Ground state of 3 logarithmic charges on the interval (0, 1) beside 2 fixed charges

3 classical unit charges move on the interval (0, 1), with the pair energy −ln|x − x′|. Each also has the energy U(x) = −ln|x| − 3 ln|x − 1|, from a charge 1 fixed at 0 and a charge 3 fixed at 1. Find the lowest energy E₀, and how close small clusters come to it from below.

Bounds are rounded outwards (lower ones down, upper ones up). Gaps come from the printed bounds.

With the order fixed, every term is convex, so the energy lies above its tangent plane and a stationary point is that sector's minimum. Following Stieltjes, let y = Π(x − x_i). The force on x_i from the other mobile charges is y″/(2y′), and must equal U′ = −1/x − 3/(x − 1). So (x² − x)y″ + (8x − 2)y′ vanishes at all 3 zeros of y, and is a multiple of y. The leading power fixes the factor as 30.

The operator acts as x ↦ 8x − 2, x² ↦ 18x² − 6x, x³ ↦ 30x³ − 12x². Matching powers from the top, each coefficient is the one before times −1, −3/11, −1/15, so y is proportional to the shifted Jacobi polynomial 55x³ − 55x² + 15x − 1, with zeros at 0.099, 0.311, 0.59.

The energy needs only symmetric functions. The discriminant Π(x_i − x_j)² is 2²·5⁻²·7·11⁻³, while |y(0)| = 5⁻¹·11⁻¹ and |y(1)| = 2·5⁻¹·7·11⁻¹. So
E₀ = −4 ln 2 + 5 ln 5 − 3.5 ln 7 + 5.5 ln 11,
which lies between 11.652339 and 11.652340.

Cluster bounds, for comparison. Averaging over all subsets of m charges, E is 6/(m(m − 1)) times the mean energy of a subset in the weaker field tU, with t = (m − 1)/2. The same equation gives a subset's minimum. The last column is the gap per pair, relative to the unit coupling.
m | t | polynomial | best positions | minimum | factor | lower bound | gap
2 | 1/2 | 15x² − 10x + 1 | 0.123, 0.544 | 3.59207 | 3 | 10.776 | 29%